Onsager's bound for 35 line charges in a round harmonic trap

35 classical line charges (or point vortices) move in a plane: 30 of kind A (charge q = 1, stiffness s = 1), 3 of kind B (charge q = 3, stiffness s = 4) and 2 of kind C (charge q = 1, stiffness s = 8). A pair at distance r has the energy −qq′ ln r, and the trap gives each particle qsρ²/2, where ρ is its distance from the centre. Enclose the lowest energy E₀.

Bounds are rounded outwards (lower ones down, upper ones up). Percentage gaps come from the printed bounds, and shares of the gap are rounded so that they add up.

Onsager's idea is to smear each charge over a disc of radius a. By Newton's theorem that can only lower the repulsions, and it adds the self-energy q²(1/8 − ½ ln a). The result is a charged fluid, whose energy is convex in its density, so it can't lie below the fluid's equilibrium.

The fluid. A layer that encloses the charge y balances at ρ² = y/s, and adds (y/2)(1 − ln(y/s)) per unit charge, whose integral is y²(3/8 − ¼ ln(y/s)). Stiffer kinds lie inside, with empty gaps between them.
kind | y | ρ | energy
C | 0 to 2 | 0 to 0.5 | 2.886
B | 2 to 11 | 0.707 to 1.658 | 12.581
A | 11 to 41 | 3.317 to 6.403 | −903.092
The total is −887.625.

Smearing also raises a particle's trap energy by (1/4)qsa². The two costs are least at a² = q/s, when the disc has the fluid's density, and then total q²(3/8 − ½ ln a). The table uses the unrounded a.
kind | a | cost each | cost in all
A | 1 | 0.375 | 11.250
B | 0.866 | 4.02228 | 12.067
C | 0.3536 | 0.89486 | 1.790
Subtracting 25.107 gives E₀ ≥ −912.74.

The best of 300 numerical descents gives −912.74 ≤ E₀ ≤ −910.32. Its particles lie at these ρ:
kind | fluid | crystal | 2a | median distance to the nearest particle of any kind
A | 3.32–6.40 | 12 at 3.97–4.15, 18 at 5.56–5.67 | 2.00 | 1.70
B | 0.71–1.66 | 3 at 1.10–1.11 | 1.73 | 1.04
C | 0.00–0.50 | 1 at 0.12, 1 at 0.49 | 0.71 | 0.61

Overlapping discs account for 2.6% of the gap (uncertified, from unrounded values): 33 AA pairs within 2.00, the closest at 1.59 (1.5%); 5 BC pairs within 1.22, the closest at 0.98 (1.1%) and 1 CC pair within 0.71, the closest at 0.61 (under 0.1%). The rest is the smeared crystal's energy above the fluid's. Relative to Σq² = 59, the gap is 4.1%. Other shapes, each at its best size, do no better:
smearing | lower bound | gap
hollow rings | −915.59 | 8.9%
Gaussian clouds | −913.88 | 6.0%
discs of one radius, 0.848 | −914.61 | 7.3%